Torsional levels of 1,1,2-trifluorodisilane

Let φ be the H–Si–Si–F dihedral angle of 1,1,2-trifluorodisilane (SMILES F[SiH2][SiH](F)F). In cm⁻¹, on 2π-periodic functions,

H = −F d²/dφ² + V, F = 0.733, V = 158 − 89 cos φ − 12 cos 2φ + 116 cos 3φ − 2 cos 4φ − 2 cos 5φ.

V was fitted to MP2/def2-TZVP energies along a relaxed scan (rms error 1 cm⁻¹), and F to the inverse reduced moment of inertia; the rounded numbers define H. Let E₀ < E₁ < … be the levels whose states are even in φ. Bound the ground level E₀ and the spacings above it, and find what they prove about the shape of 1,1,2-trifluorodisilane. All claims are about this model, not about experiment.

Bounds, including derived ones, the tabulated min U and any figure marked "at least", are rounded outwards (lower ones down, upper ones up). Percentages come from the printed numbers.

Between 0° and 180°, V peaks at 0° (169.0) and 123° (327.8). The well at 56° has V = 0.320 and V″ = 1031.76, so its harmonic quantum is √(2·0.733·1031.76) = 38.892 and its harmonic ground level 19.766. The well at 180° has V = 119.000 and V″ = 985.000, so its harmonic quantum is √(2·0.733·985.000) = 38.000 and its harmonic ground level 138.000.

For any S(φ), Barta's inequality with exp S gives E₀ ≥ min U, where U = V − 0.733(S″ + S′²). A cosine series S makes U a polynomial in cos φ, whose minimum is checked by Sturm's theorem.

S = 12.6 cos φ − 5.4 cos 2φ gives U ≈ 57.07 + 19.98 cos φ + 30.35 cos 2φ + 16.25 cos 3φ + 40.75 cos 4φ − 2.00 cos 5φ, with the minima 11.00 at 54° and 12.25 at 135°.

S = 1.04 cos φ + 0.743 cos 2φ − 2.946 cos 3φ gives a U with the minima 18.459 at 48°, 18.460 at 64° and 133 at 164°.

S = 11.53 cos φ − 5.689 cos 2φ − 0.426 cos 3φ − 0.595 cos 4φ gives a U with the minima 18.697 at 48°, 18.704 at 64° and 18.733 at 149°.

cosines in S | best min U found | distance to the upper bound 19.317817, relative to the zero-point energy 19.0 | time
1 | 0.3 | 100% | 60 ms
2 | 11.0 | 44% | 100 ms
3 | 18.45 | 4.6% | 100 ms
4 | 18.69 | 3.3% | 200 ms
6 | 19.223 | 0.50% | 300 ms
8 | 19.292 | 0.14% | 500 ms
12 | 19.3143 | 0.019% | 1.2 s

Excited levels need another argument. Keep cos mφ for m ≤ M. Within the omitted waves H ≥ 0.733m², and only the first 5 of them couple back, so a finite matrix bounds every level from below. That floor passes E₄ only from m ≈ √(137.6/0.733) = 13.7. The upper ends are Ritz values, and the results after this table use M = 32. Rows that would repeat the one above are left out.

M | E₀ | E₄ | time
8 | [8, 22] | [87, 167] | 9 ms
12 | [19.04, 19.48] | [120, 138] | 9 ms
16 | [19.3162, 19.3195] | [137.5747, 137.5820] | 10 ms
20 | [19.317814, 19.317824] | [137.580636, 137.580657] | 20 ms
24 | [19.317816, 19.317817] | [137.580646, 137.580647] | 20 ms

In this table Barta's bound with 4 cosines is passed at M = 12. The lowest harmonic level, 19.766, is too high by at least 0.44.

With E₁ in [56.2859, 56.2860], the spacing E₁ − E₀ is 36.968 to 36.969. The same truncation works in the other sector, where the bounds are subtracted before rounding. Among sin mφ, the lowest level is 1.6740×10⁻⁶ to 1.6747×10⁻⁶ above E₀. E₀ is about 149.7 below the lowest peak, at 0°.

Which levels belong to the well at 180°? A Ritz vector's residual, over the certified distance to the neighbouring levels, bounds the error in any probability (Davis–Kahan), here by 4×10⁻⁵. The weights from 123° to 180°, with its symmetric images, are:

level | energy | weight
E₀ | [19.317816, 19.317817] | ≤ 0.001
E₁ | [56.2859, 56.2860] | ≤ 0.001
E₂ | [91.1209, 91.1210] | ≤ 0.001
E₃ | [123.3724, 123.3725] | ≤ 0.001
E₄ | [137.580646, 137.580647] | ≥ 0.999

So E₄ is the first of these levels to lie mostly in that range, and it is below the well's rim, 327.8. That conformer of 1,1,2-trifluorodisilane is 118.26 to 118.27 cm⁻¹ above the ground level. Against the well at 56°, the minima alone would say 118.68, and the harmonic levels 118.23.

Gaps and ratios use the printed bounds unless stated. Intermediate decimals and uncertified values are each rounded from full precision.